Magnetization steps of spins 1/2 on a 10-site fragment of the face-centred cubic lattice

All 10 sites have spin s = 1/2. H = Σ J Sᵢ·Sⱼ over 15 bonds:
J = 1 on 1–2, 1–5, 2–3, 2–4, 2–5, 3–5, 4–6, 5–6, 5–7, 6–8, 6–9, 6–10, 7–9, 8–9, 9–10
Bound the lowest energy E(S) of each total spin. With M the total Sᶻ, which M are provably the ground state's in H − hM?

Bounds on E(S) are rounded outwards (lower ones down, upper ones up), and the largest ε is rounded up. Gaps, steps and percentages come from the printed numbers.

The polarized state has E(5) = 15×0.25 = 3.75. A magnon Σ uᵢS⁻ᵢ lowers this by ε if εuᵢ = Σⱼ J sⱼ(uᵢ − uⱼ). Here Σⱼ J sⱼ is 1 on {1,3,4,7,8,10}, 2 on {2,9} and 2.5 on {5,6}, which leads to ε(ε − 1)³(ε − 5/2)²(ε⁴ − 7ε³ + (61/4)ε² − 11ε + 9/4) = 0. The largest ε is the top root of ε⁴ − 7ε³ + (61/4)ε² − 11ε + 9/4, just under 3.4456. Magnons are bosons whose hard cores and SᶻSᶻ repulsion (J > 0) only raise the energy, so E(5 − k) ≥ 3.75 − 3.4456k, and ε is the saturation field.

For S = 3, split H − (357/128)M into solvable pieces, whose minima add up to a lower bound. S(A) sums the spins on the sites A, and a ⊗ b → c gives the sizes of two spins and of their sum. M′ is a piece's own M:
  (21/64) S₅·S₆ − (21/64)M′ is least at 1/2 ⊗ 1/2 → 0: (21/64)×(−3/4) − (21/64)×0 = −63/256
  (11/64) S₂·S(1,3) − (33/128)M′ is least at 1/2 ⊗ 1 → 1/2: (11/64)×(−1) − (33/128)×(1/2) = −77/256; likewise S₉·S(8,10)
  (61/128) S₂·S(1,4) − (183/256)M′ is least at 1/2 ⊗ 1 → 1/2: (61/128)×(−1) − (183/256)×(1/2) = −427/512; likewise S₂·S(3,4), S₉·S(7,8) and S₉·S(7,10)
  (1/64) S₅·S(1,7) − (3/128)M′ is least at 1/2 ⊗ 1 → 1/2: (1/64)×(−1) − (3/128)×(1/2) = −7/256; likewise S₅·S(3,7), S₆·S(4,8) and S₆·S(4,10)
  (5/128) S₅·S(6,7) is least at 1/2 ⊗ 1 → 1/2: (5/128)×(−1) = −5/128; likewise S₆·S(4,5)
  (81/128) S₅·S(1,3,7) − (81/64)M′ is least at 1/2 ⊗ 3/2 → 1: (81/128)×(−5/4) − (81/64)×1 = −1053/512; likewise S₆·S(4,8,10)
  (1/4) S₅·S(2,6,7) is least at 1/2 ⊗ 3/2 → 1: (1/4)×(−5/4) = −5/16; likewise S₆·S(4,5,9)
  (45/256) S(1,2,5)² − (135/256)M′ is least at spin 1/2: (45/256)×(3/4) − (135/256)×(1/2) = −135/1024; likewise S(2,3,5)², S(6,8,9)² and S(6,9,10)²
  (3/64) S(2,6)·S(4,5) − (3/64)M′ is least at 1 ⊗ 1 → 0: (3/64)×(−2) − (3/64)×0 = −3/32; likewise S(5,9)·S(6,7)
Bonds in several pieces get their full J: 61/128 + 45/128 + 11/64 = 1 on 1–2; 81/128 + 45/128 + 1/64 = 1 on 1–5; 2×61/128 + 3/64 = 1 on 2–4; 2×45/128 + 1/4 + 3/64 = 1 on 2–5; 81/128 + 1/4 + 3/64 + 5/128 + 2×1/64 = 1 on 4–6; 21/64 + 2×1/4 + 2×3/64 + 2×5/128 = 1 on 5–6 (and bonds equivalent by symmetry). The pieces' fields total 81/64 + 183/256 + 135/256 + 33/128 + 3/128 = 357/128 on 1, 3, 8, 10; 2×183/256 + 2×135/256 + 33/128 + 3/64 = 357/128 on 2, 9; 81/64 + 2×183/256 + 3/64 + 2×3/128 = 357/128 on 4, 7; 81/64 + 2×135/256 + 21/64 + 2×3/64 + 2×3/128 = 357/128 on 5, 6. Subtract the squares' s(s+1) terms, 405/256. The sum is −63/256 − 2×77/256 − 4×427/512 − 4×7/256 − 2×5/128 − 2×1053/512 − 2×5/16 − 4×135/1024 − 2×3/32 − 405/256 = −365/32, so at M = S, E(S) ≥ −365/32 + (357/128)S.

A moment bound minimizes ⟨H⟩ requiring only ⟨O†O⟩ ≥ 0 for spin polynomials O of a given degree (at degree 3, scalars and vectors on connected sites), and that S² acts as S(S+1) in the moments used. From degree 2 it also uses two facts about a sector's lowest state: ⟨[H, Sᵢ·Sⱼ×Sₖ]⟩ = 0, and ⟨[O, [H, O]]⟩ ≥ 0 for O = Σ c Sᵢ·Sⱼ. At S = 3 the sizes are 17 (<0.1 s), 175 (0.1 s) and 451 (0.4 s) moments. Certified bounds on E(S), with the pieces retuned for each S:
S | multiplets | magnons ≥ | pieces ≥ | degree 1 ≥ | degree 2 ≥ | degree 3 ≥ | trial ≤
4 | 9 | 0.304 | 0.035 | −4.913 | 0.304 | 0.304 | 0.305
3 | 35 | −3.142 | −3.040 | −6.670 | −2.059 | −2.007 | −2.005
2 | 75 | −6.587 | −5.250 | −7.503 | −3.768 | −3.724 | −3.718
1 | 90 | −10.033 | −5.250 | −7.390 | −4.439 | −4.401 | −4.398
0 | 42 | −13.478 | −5.250 | −7.171 | −4.207 | −4.156 | −4.155

Relative to the spectrum's width, about 3.75 + 4.398 = 8.148, the worst gaps to the trial energies are 114% for magnons (at S = 0), 19% for pieces (at S = 2), 64% for degree 1 (at S = 4), 0.66% for degree 2 (at S = 3) and 0.074% for degree 3 (at S = 2).

M = S is lowest wherever its trial energy − hS is below the lower bound − hS′ of every other spin S′. That proves these steps below saturation:
  M = 1 between h = 0 and −3.724 + 4.398 = 0.674
  M = 2 between h = −3.718 + 4.401 = 0.683 and −2.007 + 3.718 = 1.711
  M = 3 between h = −2.005 + 3.724 = 1.719 and 0.304 + 2.005 = 2.309
  M = 4 between h = 0.305 + 2.007 = 2.312 and 3.75 − 0.305 = 3.445
The widest of these, at 4/5 of the full M, spans 33% of the saturation field. With the upper and lower bounds swapped, the same test shows that S = 0 is never lowest at any h ≥ 0.